Band minimum with Rashba spin–orbit coupling and a Zeeman term, in a hexagonal lattice with plane group p3m1

A spin-½ particle in the infinite plane has H = p² + 1.5 p₁σy − 1.5 p₂σx + 0.8 σz + V, where p₁ and p₂ are the components of −i∇ along ∇x and across it (on the side of ∇y), and

V = −0.3 C₁ + 0.4 C₂ − 0.1 C₃
C₁ = cos x + cos y + cos(x − y)
C₂ = sin x − sin y − sin(x − y)
C₃ = cos(3x − 2y) + cos(3x − y) + cos(2x − 3y) + cos(2x + y) + cos(x − 3y) + cos(x + 2y)

The coordinates are the phases bᵢ·r of the cell's reciprocal basis, so ∇² = ∂x² + ∂x∂y + ∂y², with energies in units of ħ²b₁²/2m. Reciprocal vectors G = (h, j) have integer entries, and |G|² = h² + hj + j². Bound its least energy E₁ over all Bloch vectors.

Bounds are rounded outwards (lower ones down, upper ones up), and squared distances are rounded up. Percentages come from the printed numbers.

Term by term V ≥ −(0.3×3 + 0.4×3 + 0.1×6) = −2.7, and subdividing the cell proves V ≥ v = −1.51. First bound E₀, the least energy of p² + V, whose eigenfunction is positive and so fully symmetric.

function | t = p² | mean square
f₁ = 1 | 0 | 1
f₂ = cos x + cos y + cos(x − y) | 1 | 3/2
f₃ = sin x − sin y − sin(x − y) | 1 | 3/2
f₄ = cos(2x − y) + cos(x − 2y) + cos(x + y) | 3 | 3/2
f₅ = cos 2x + cos 2y + cos(2x − 2y) | 4 | 3/2
f₆ = sin 2x − sin 2y − sin(2x − 2y) | 4 | 3/2
f₇ = cos(3x − 2y) + cos(3x − y) + cos(2x − 3y) + cos(2x + y) + cos(x − 3y) + cos(x + 2y) | 7 | 3
f₈ = sin(3x − 2y) − sin(3x − y) + sin(2x − 3y) − sin(2x + y) − sin(x − 3y) + sin(x + 2y) | 7 | 3
f₉ = sin 3x − sin 3y − sin(3x − 3y) | 9 | 3/2
f₁₀ = sin(4x − 3y) − sin(4x − y) + sin(3x − 4y) − sin(3x + y) − sin(x − 4y) + sin(x + 3y) | 13 | 3

C₁f₁ = f₂
C₂f₁ = f₃
C₃f₁ = f₇
Vf₁ = −0.3 f₂ + 0.4 f₃ − 0.1 f₇
C₁f₃ = −f₃ + (1/2) f₆
C₂f₃ = (3/2) f₁ − f₂ + f₄ − (1/2) f₅
C₃f₃ = f₆ + (1/2) f₈ − f₉ − (1/2) f₁₀
Vf₃ = 0.6 f₁ − 0.4 f₂ + 0.3 f₃ + 0.4 f₄ − 0.2 f₅ − 0.25 f₆ − 0.05 f₈ + 0.1 f₉ + 0.05 f₁₀

Orthogonal to f₁ and f₃, p² + V ≥ t + v ≥ 1 − 1.51 = −0.51. So E = −0.715 is a lower bound if the Schur complement of p² + V − E on f₁ and f₃ is nonnegative. Each other function lowers that by at most the product of its couplings over t + v − E, which leaves [[a, b], [b, c]], with
a = 0.715 − 0.135/0.205 − 0.03/6.205 ≥ 0.0516
c = 3.0225 − 0.24/0.205 − 0.24/2.205 − 0.15375/3.205 − 0.0075/6.205 − 0.015/8.205 − 0.0075/12.205 ≥ 1.6913
|b| = |0.6 − 0.18/0.205| ≤ 0.2781
As a > 0 and ac ≥ b², E₀ ≥ −0.715. From above, f₁ + u f₃ has energy (1.2 u + 1.95 u²)/(1 + 1.5 u²), and u = −0.27 gives E₀ ≤ −0.163. More functions give −0.250 ≤ E₀ ≤ −0.249.

Without V the least energy is min [p² − √(2.25 p² + 0.64)] = −3049/3600, so E₁ ≥ −2.36. Multiplying the minimizing spinor plane wave by that eigenfunction gives E₁ ≤ E₀ − 3049/3600 ≤ −1.09. Completing squares, H = (p₁ + 0.75σy)² + (p₂ − 0.75σx)² − 1.125 + 0.8σz + V. A gauge field, even a matrix one, can't bring the kinetic energy below that of the spinor's modulus, so this diamagnetic inequality gives E₁ ≥ E₀ − 1.125 − 0.8 ≥ −2.18. Or give a share s of p² to the spin terms and the rest to V, and add the two parts' least energies. These rows include the best of s = 0.1, 0.2, …, 0.9:

s | spin part ≥ | lattice part ≥ | E₁ ≥
0.5 | −1.27 | −0.39 | −1.66
0.7 | −1.01 | −0.54 | −1.55
0.9 | −0.89 | −0.87 | −1.76

V's symmetries, with the spin turned to match and time reversed for each reflection, leave 1/6 of the zone, a triangle with corners Γ = (0, 0), K′ = (2/3, −1/3) and K = (1/3, 1/3). Keep 146 spinor waves, and use H ≥ p² − 1.5 |p| − 2.31 on the rest, with |p| ≥ |G| − max |k|, in a Schur complement at energy 0.4, to get a lower matrix. Cut the domain into cells, and let μ be the lower matrix's least eigenvalue at k, which is at most the lowest band there. For any point c, μ − |k − c|² is concave in k, so its least value at the corners bounds the whole cell. With rounded entries, eight triangles give E₁ ≥ −1.36:

corners | μ there | c | squared distance to c | least difference
Γ, (1/3, −1/6), (1/6, 1/6) | −1.31, −1.32, −1.33 | (0.19, 0.02) | 0.05, 0.03, 0.02 | −1.36
(1/6, 1/6), (1/3, −1/6), (1/3, 1/12) | −1.33, −1.32, −1.33 | (0.25, 0.02) | 0.02, 0.03, 0.02 | −1.35
(1/6, 1/6), (1/3, 1/12), K | −1.33, −1.33, −1.34 | (0.26, 0.26) | 0.03, 0.03, 0.02 | −1.36
(1/3, −1/6), (1/2, −1/4), (1/2, 0) | −1.32, −1.33, −1.33 | (0.46, −0.1) | 0.03, 0.02, 0.02 | −1.35
(1/3, −1/6), (1/2, 0), (1/3, 1/12) | −1.32, −1.33, −1.33 | (0.42, −0.06) | 0.03, 0.02, 0.02 | −1.35
(1/3, 1/12), (5/12, 1/6), K | −1.33, −1.33, −1.34 | (0.33, 0.23) | 0.03, 0.01, 0.02 | −1.36
(1/3, 1/12), (1/2, 0), (5/12, 1/6) | −1.33, −1.33, −1.33 | (0.42, 0.08) | 0.01, 0.01, 0.01 | −1.34
(1/2, −1/4), K′, (1/2, 0) | −1.33, −1.33, −1.33 | (0.58, −0.17) | 0.02, 0.03, 0.03 | −1.36

Ritz's value at K gives E₁ ≤ −1.330266. The slack is the distance to the best upper bound, as a share of E₀ − E₁ ≈ 1.08. Now bisect the worst cell repeatedly, each half keeping its parent's bound if that is better. Here the corner values and distances aren't rounded.

method | E₁ ≥ | slack | time
diamagnetic | −2.18 | 79% | –
sharing, s = 0.7 | −1.55 | 20% | –
one triangle | −1.44 | 10% | 22 ms
eight triangles | −1.347 | 1.5% | 0.2 s
30 triangles | −1.3316 | 0.12% | 0.9 s
120 triangles | −1.330352 | 0.0080% | 4.1 s

So −1.330352 ≤ E₁ ≤ −1.330266. At Γ the band is at least −1.308, so the minimum isn't there. The spin terms gain between 1.27 and 1.28 times what they do without V. At other couplings:

spin–orbit terms times | E₀ − E₁ | without V | a near-best k
0.5 | [0.83, 0.84] | 0.80 | (0, 0)
1 | [1.08, 1.09] | 0.85 | (0.33, 0.33)
1.5 | [1.71, 1.72] | 1.39 | (0, 0)